At which order in the interaction does each density-matrix bound fail? Indole (C₈H₇N), (8e, 8o)

The model geometry is planar Cs, with these bond lengths in Å: C1–C2 1.40; C1–C8 1.38; C2–C3 1.38; C3–C4 1.39; C4–N 1.37; C4–C7 1.42; C5–N 1.37; C5–C6 1.36; C6–C7 1.42; C7–C8 1.39; C1–H1 1.08; C2–H2 1.08; C3–H3 1.08; N–H4 1.01; C5–H5 1.07; C6–H6 1.07; C8–H7 1.08. Angles: C4–C3–C2 118°, C1–C2–C3 121°, N–C4–C3 131°, C7–C4–C3 122°, C5–N–C4 109°, H3–C3–C2 121°, H2–C2–C3 120°, H1–C1–C2 119°, H4–N–C4 126°, H7–C8–C1 121°, H5–C5–N 121°, H6–C6–C7 126°. H is the Coulomb Hamiltonian of 8 electrons in the 8 active orbitals of a ¹A′ CASSCF/6-31G solution, with 27 inner orbitals (23 a′, 4 a″) kept full. The orbitals listed are the canonical Hartree–Fock orbitals of this H. This finite model is defined by its integrals in double precision, and its lower bounds say nothing about the continuum.

Orbitals (Cs labels; main atomic weights):
1 (a′): σ(C5–C6, C6–C7); C6 2s 22%, C6 2p 20%, C5 2s 19%
2 (a′): σ(C6–C7, C5–H5); H5 1s 24%, C5 2p 23%, C6 2p 17%
3 (a′): σ(C–C, C–H); C5/C6 2p 65%, H5 1s 14%
4 (a″): π(C5–C6); C6 2p 51%, C5 2p 43%
5 (a″): π*(C5–C6); C5 2p 47%, C6 2p 41%
6 (a′): σ*(C5–H5); H5 1s 47%, C5 2s 25%
7 (a′): σ*(C6–C7); C6 2p 38%, C7 2p 24%, C7 2s 17%
8 (a′): σ*(C5–C6); C5 2p 36%, C6 2s 26%, C6 2p 20%

The determinant Φ with occupations |22220000⟩ lies at −361.3334 hartree. E is H's lowest singlet eigenvalue, in millihartree (mEh) from there, and −E will be called the correlation energy. Now let F be Φ's Fock operator and H(λ) = F + λ(H − F), with integrals again in double precision. E(λ) is its lowest singlet eigenvalue minus ⟨Φ|H(λ)|Φ⟩. How do the lower bounds on E(λ)/λ² depend on λ?

Energy bounds are rounded outwards (lower ones down, upper ones up). The gaps and percentages that follow come from the printed numbers.

⟨H⟩ is linear in the one- and two-electron density matrices (the moments), so its minimum under conditions that every state obeys is a lower bound, here certified in interval arithmetic. The minimizing moments are called the optimum. With annihilators a, occupations n = a†a and their total N, ⟨B†B⟩ ≥ 0 for any linear combination B of monomials aa (D), a†a† (Q) or a†a (G). For aaa (T1) or a†aa (T2), the three-electron terms cancel in ⟨B†B + BB†⟩ ≥ 0. The moments are spin-invariant, and obey the sum rules ⟨X(N − 8)⟩ = ⟨XS_z⟩ = 0 for X = 1 or a†a.

The orbital energies are −884, −741, −579, −356, 313, 683, 833, 912 mEh. As λ → 0, E/λ² tends to the MP2 energy. In it, moving electrons i,j → a,b gives −c(x² + y² − xy)/Δ, with the repulsion integrals x = (i,a|j,b) and y = (i,b|j,a), the rise Δ in orbital energies, and c = 1, 2 or 4 orderings of the indices. The largest terms are:
4,4 → 5,5: (4,5|4,5) = 133, so −133²/1338 = −13.2
3,4 → 5,8: (3,5|4,8) = 6 and (3,8|4,5) = 70, so −4×(6² + 70² − 6×70)/2160 = −8.4
1,4 → 5,8: (1,5|4,8) = −22 and (1,8|4,5) = −77, so −4×(22² + 77² − 22×77)/2465 = −7.7
2,2 → 6,6: (2,6|2,6) = 98, so −98²/2848 = −3.4
3,4 → 5,7: (3,5|4,7) = −6 and (3,7|4,5) = −39, so −4×(6² + 39² − 6×39)/2081 = −2.5
2,3 → 7,7: (2,7|3,7) = 59, so −2×59²/2986 = −2.3
1,4 → 5,6: (1,5|4,6) = −19 and (1,6|4,5) = −42, so −4×(19² + 42² − 19×42)/2236 = −2.4
From unrounded integrals, all terms add up to −69.64 (uncertified).

Bounds on E/λ², from above by the numerically exact full-CI state Ψ, with each gap as a share of that correlation energy. Pauli caps each spin orbital at one electron, and – was not solved.
λ | weight of Φ | upper | D+Pauli | DQ | DG | DQG | DQG+T1 | DQG+T1+T2
1/32 | 0.99997 | −70.053 | −59755 (85200%) | −316 (351%) | −77.61 (11%) | −74.68 (6.6%) | −70.974 (1.3%) | –
1/16 | 0.99987 | −70.475 | −30292 (42883%) | −317 (350%) | −78.13 (11%) | −75.16 (6.6%) | −71.392 (1.3%) | –
1/8 | 0.9995 | −71.3431 | −15572 (21727%) | −320 (349%) | −79.19 (11%) | −76.17 (6.8%) | −72.259 (1.3%) | −71.3440 (0.0013%)
1/4 | 0.9978 | −73.1828 | −8236 (11154%) | −326 (345%) | −81.48 (11%) | −78.35 (7.1%) | −74.122 (1.3%) | −73.1880 (0.0071%)
1/2 | 0.9901 | −77.3663 | −4616 (5866%) | −341 (341%) | −86.78 (12%) | −83.43 (7.8%) | −78.467 (1.4%) | −77.3985 (0.042%)
1 | 0.946 | −88.862 | −2874 (3134%) | −487 (448%) | −101.59 (14%) | −97.77 (10%) | −90.94 (2.3%) | −89.095 (0.26%)
2 | 0.353 | −155.849 | −1983 (1172%) | −1525 (879%) | −174.20 (12%) | −170.25 (9.2%) | −161.16 (3.4%) | −157.020 (0.75%)
−1/2 | 0.9934 | −63.8664 | −6499 (10076%) | −339 (431%) | −70.39 (10%) | −68.01 (6.5%) | −65.051 (1.9%) | −63.8790 (0.020%)
−1 | 0.978 | −59.2624 | −3786 (6289%) | −420 (609%) | −65.59 (11%) | −63.61 (7.3%) | −60.947 (2.8%) | −59.3381 (0.13%)
seconds at λ = 1 | – | – | 0.3 | 0.3 | 0.5 | 0.7 | 1.6 | 9.4

If a gap in E goes as λᵖ, then doubling λ multiplies the gap in E/λ² by 2ᵖ⁻².
conditions | λ | p
D+Pauli | 1/32 to 1/16 | 2 + log₂(30221.525/59684.947) = 1.0
DQ | 1/32 to 1/16 | 2 + log₂(246.525/245.947) = 2.0
DG | 1/32 to 1/16 | 2 + log₂(7.655/7.557) = 2.0
DQG | 1/32 to 1/16 | 2 + log₂(4.685/4.627) = 2.0
DQG+T1 | 1/32 to 1/16 | 2 + log₂(0.917/0.921) = 2.0
DQG+T1+T2 | 1/4 to 1/2 | 2 + log₂(0.0322/0.0052) = 4.6
To judge by these couplings: D+Pauli fails already at first order; DQ, DG, DQG and DQG+T1 get the second-order (MP2) term wrong; DQG+T1+T2 has an error that falls much faster than λ².

An eigenvalue is the least value of a condition's mean square over B with coefficients of norm 1. These are uncertified, like the moments below (– if above −10⁻⁵).
λ | 1/8 | 1/4 | 1/2 | 1 | 2 | −1/2 | −1
G at the DQ optimum | −0.013 | −0.050 | −0.19 | −1.7 | −3.0 | −0.21 | −0.83
T1 at the DQG optimum | −0.00005 | −0.00021 | −0.00093 | −0.0045 | −0.045 | −0.00047 | −0.0015
T2 at the DQG optimum | −0.00007 | −0.00033 | −0.0015 | −0.0073 | −0.066 | −0.00078 | −0.0024

At λ = 1/4, the DQ optimum violates G, for example on orbitals 2 [σ(C6–C7, C5–H5)] and 3 [σ(C–C, C–H)]. Take B₁ = a†₂↑a₃↓ and B₂ = a†₃↑a₂↓.
rounded mean of | Ψ | DQ
B₁†B₁ = (1−n₂↑)n₃↓ = n₃↓ − n₂↑n₃↓ | 0.0002 | −0.0006
B₂†B₂ = n₂↓(1−n₃↑) = n₂↓ − n₂↓n₃↑ | 0.0004 | −0.0006
B₁†B₂ = a†₃↓a₂↑a†₃↑a₂↓ = −a†₃↑a†₃↓a₂↓a₂↑ | −0.0001 | −0.0016
The last column's −0.0006 for B₁ is already impossible, and the cross term makes it worse. For B = B₁ + B₂, ⟨B†B⟩ = −0.0006 − 0.0006 − 2×0.0016 = −0.0044, against 0.0004 in Ψ.

At λ = 1/4, the DQG optimum violates T1, for example on orbitals 3 [σ(C–C, C–H)], 6 [σ*(C5–H5)], 7 [σ*(C6–C7)] and 8 [σ*(C5–C6)]. Take B₁ = a₈↑a₆↑a₃↑ and B₂ = a₈↑a₇↑a₃↑ (braces are anticommutators).
rounded mean of | Ψ | DQG
{B₁†, B₁} = n₃↑n₆↑n₈↑ + (1−n₃↑)(1−n₆↑)(1−n₈↑) = 1 − n₃↑ − n₆↑ − n₈↑ + n₃↑n₆↑ + n₃↑n₈↑ + n₆↑n₈↑ | 0.000150 | 0.000061
{B₂†, B₂} = n₃↑n₇↑n₈↑ + (1−n₃↑)(1−n₇↑)(1−n₈↑) | 0.000085 | −0.000008
{B₁†, B₂} = [n₃↑n₈↑ − (1−n₃↑)(1−n₈↑)]a†₆↑a₇↑ = −(1 − n₃↑ − n₈↑)a†₆↑a₇↑ | 0.000004 | 0.000051
The last column's −0.000008 for B₂ is already impossible, and the cross term makes it worse. For B = B₁ − B₂, ⟨B†B + BB†⟩ = 0.000061 − 0.000008 − 2×0.000051 = −0.000049, against 0.000227 in Ψ.

At λ = 1/4, the DQG optimum violates T2, for example on orbitals 2 [σ(C6–C7, C5–H5)], 6 [σ*(C5–H5)], 7 [σ*(C6–C7)] and 8 [σ*(C5–C6)]. Take B₁ = a†₈↓a₇↑a₂↓ and B₂ = a†₈↓a₆↑a₂↓.
rounded mean of | Ψ | DQG
{B₁†, B₁} = n₂↓n₇↑(1−n₈↓) + (1−n₂↓)(1−n₇↑)n₈↓ = n₈↓ + n₂↓n₇↑ − n₂↓n₈↓ − n₇↑n₈↓ | 0.000223 | 0.000136
{B₂†, B₂} = n₂↓n₆↑(1−n₈↓) + (1−n₂↓)(1−n₆↑)n₈↓ | 0.000191 | 0.000029
{B₁†, B₂} = [n₂↓(1−n₈↓) − (1−n₂↓)n₈↓]a†₇↑a₆↑ = (n₂↓ − n₈↓)a†₇↑a₆↑ | −0.000021 | −0.000105
In the last column the cross term's size exceeds the Cauchy–Schwarz limit √(0.000136×0.000029) = 0.000063. For B = B₁ + B₂, ⟨B†B + BB†⟩ = 0.000136 + 0.000029 − 2×0.000105 = −0.000045, against 0.000372 in Ψ.

At λ = 2, the DQ optimum violates G, for example on orbitals 4 [π(C5–C6)] and 5 [π*(C5–C6)]. For B = a†₄↑a₅↑, B†B = (1−n₄↑)n₅↑ = n₅↑ − n₄↑n₅↑ has the mean 0.361 in Ψ, but −1.000 in that optimum.

At λ = −1, the DG optimum violates Q, for example on orbitals 2 [σ(C6–C7, C5–H5)], 4 [π(C5–C6)] and 5 [π*(C5–C6)]. Take B₁ = a†₅↑a†₅↓, B₂ = a†₄↑a†₄↓ and B₃ = a†₂↑a†₂↓.
rounded mean of | Ψ | DG
B₁†B₁ = (1−n₅↑)(1−n₅↓) = 1 − n₅↑ − n₅↓ + n₅↑n₅↓ | 0.9845 | 0.9841
B₂†B₂ = (1−n₄↑)(1−n₄↓) = 1 − n₄↑ − n₄↓ + n₄↑n₄↓ | 0.0062 | 0.0066
B₃†B₃ = (1−n₂↑)(1−n₂↓) = 1 − n₂↑ − n₂↓ + n₂↑n₂↓ | 0.0012 | 0.0017
B₁†B₂ = a₅↓a₅↑a†₄↑a†₄↓ = a†₄↑a†₄↓a₅↓a₅↑ | 0.0772 | 0.0821
B₁†B₃ = a₅↓a₅↑a†₂↑a†₂↓ = a†₂↑a†₂↓a₅↓a₅↑ | 0.0110 | 0.0267
B₂†B₃ = a₄↓a₄↑a†₂↑a†₂↓ = a†₂↑a†₂↓a₄↓a₄↑ | 0.0012 | −0.0008
For B = B₁ − 7B₂ − 6B₃, the last column gives ⟨B†B⟩ = 0.9841 + 49×0.0066 + 36×0.0017 − 14×0.0821 − 12×0.0267 − 84×0.0008 = −0.1683, against 0.2195 in Ψ.

The DQ gap is 31 times the DG gap with repulsion (λ = 1), and 57 times it with attraction (λ = −1).